Ground state of 5 logarithmic charges on the half-line x > −1 beside 2 fixed charges

5 classical unit charges move on the half-line x > −1, with the pair energy −ln|x − x′|. Each also has the energy U(x) = x − (1/2) ln|x + 1| − 2 ln|x|, from a uniform field, a charge 1/2 fixed at −1 and a charge 2 fixed at 0. Find the lowest energy E₀, and how many charges lie on each side of 0.

Bounds, including the cost of any other n, are rounded outwards (lower ones down, upper ones up). Gaps come from the printed bounds.

With the order fixed, and the number n of charges left of 0, every term is convex, so the energy lies above its tangent plane and a stationary point is that sector's minimum. Following Stieltjes, let y = Π(x − x_i). The force on x_i from the other mobile charges is y″/(2y′), and must equal U′ = 1 − (1/2)/(x + 1) − 2/x. So (x² + x)y″ + (−2x² + 3x + 4)y′ vanishes at all 5 zeros of y, and is a multiple of y. The leading power fixes the factor as −10x + λ, with λ still free.

Moving −10xy to the left leaves a tridiagonal eigenvalue problem for λ:
1 ↦ 10x
x ↦ 8x² + 3x + 4
x² ↦ 6x³ + 8x² + 10x
x³ ↦ 4x⁴ + 15x³ + 18x²
x⁴ ↦ 2x⁵ + 24x⁴ + 28x³
x⁵ ↦ 35x⁵ + 40x⁴
The leading minors of λ minus this matrix, by the three-term recursion, are
λ
λ² − 3λ − 40
λ³ − 11λ² − 96λ + 320
λ⁴ − 26λ³ − 39λ² + 2084λ − 480
λ⁵ − 50λ⁴ + 473λ³ + 4252λ² − 39744λ − 24320
λ⁶ − 85λ⁵ + 2143λ⁴ − 10223λ³ − 185444λ² + 1200000λ + 889600

The last has 6 real roots. Each gives a y with a different n, as isolating its zeros in interval arithmetic shows, so every sector is covered. Σx and E use the unrounded zeros.
λ | Σx | zeros | n | E, at least
−8.685 | 21.843 | 0.882, 2.043, 3.68, 5.954, 9.284 | 0 | −6.2593
−0.674 | 17.837 | −0.881, 1.464, 3.12, 5.401, 8.734 | 1 | −8.766948
7.597 | 13.701 | −0.93, −0.636, 2.411, 4.749, 8.107 | 2 | −7.7544
17.08 | 8.96 | −0.952, −0.755, −0.436, 3.823, 7.28 | 3 | −3.2879
28.288 | 3.356 | −0.965, −0.822, −0.587, −0.305, 6.034 | 4 | 4.9508
41.394 | −3.197 | −0.974, −0.864, −0.682, −0.455, −0.222 | 5 | 17.4588
Each sector attains its E, so −8.766948 ≤ E₀ ≤ −8.766947, with n = 1. Any other n costs at least 1.0 more. For n = 1, y ≈ x⁵ − 17.84x⁴ + 100.0x³ − 178.1x² − 31.99x + 189.8.

Cluster bounds, for comparison. Averaging over all subsets of m charges, E is 20/(m(m − 1)) times the mean energy of a subset in the weaker field tU, with t = (m − 1)/4. The same equation gives a subset's minimum. The last column is the gap per pair, relative to the unit coupling.
m | t | best positions | minimum | factor | lower bound | gap
2 | 1/4 | −0.871, 5.914 | −1.45927 | 10 | −14.593 | 58%
3 | 1/2 | −0.877, 2.715, 7.39 | −3.52284 | 10/3 | −11.743 | 30%
4 | 3/4 | −0.88, 1.85, 4.34, 8.203 | −5.98888 | 5/3 | −9.982 | 12%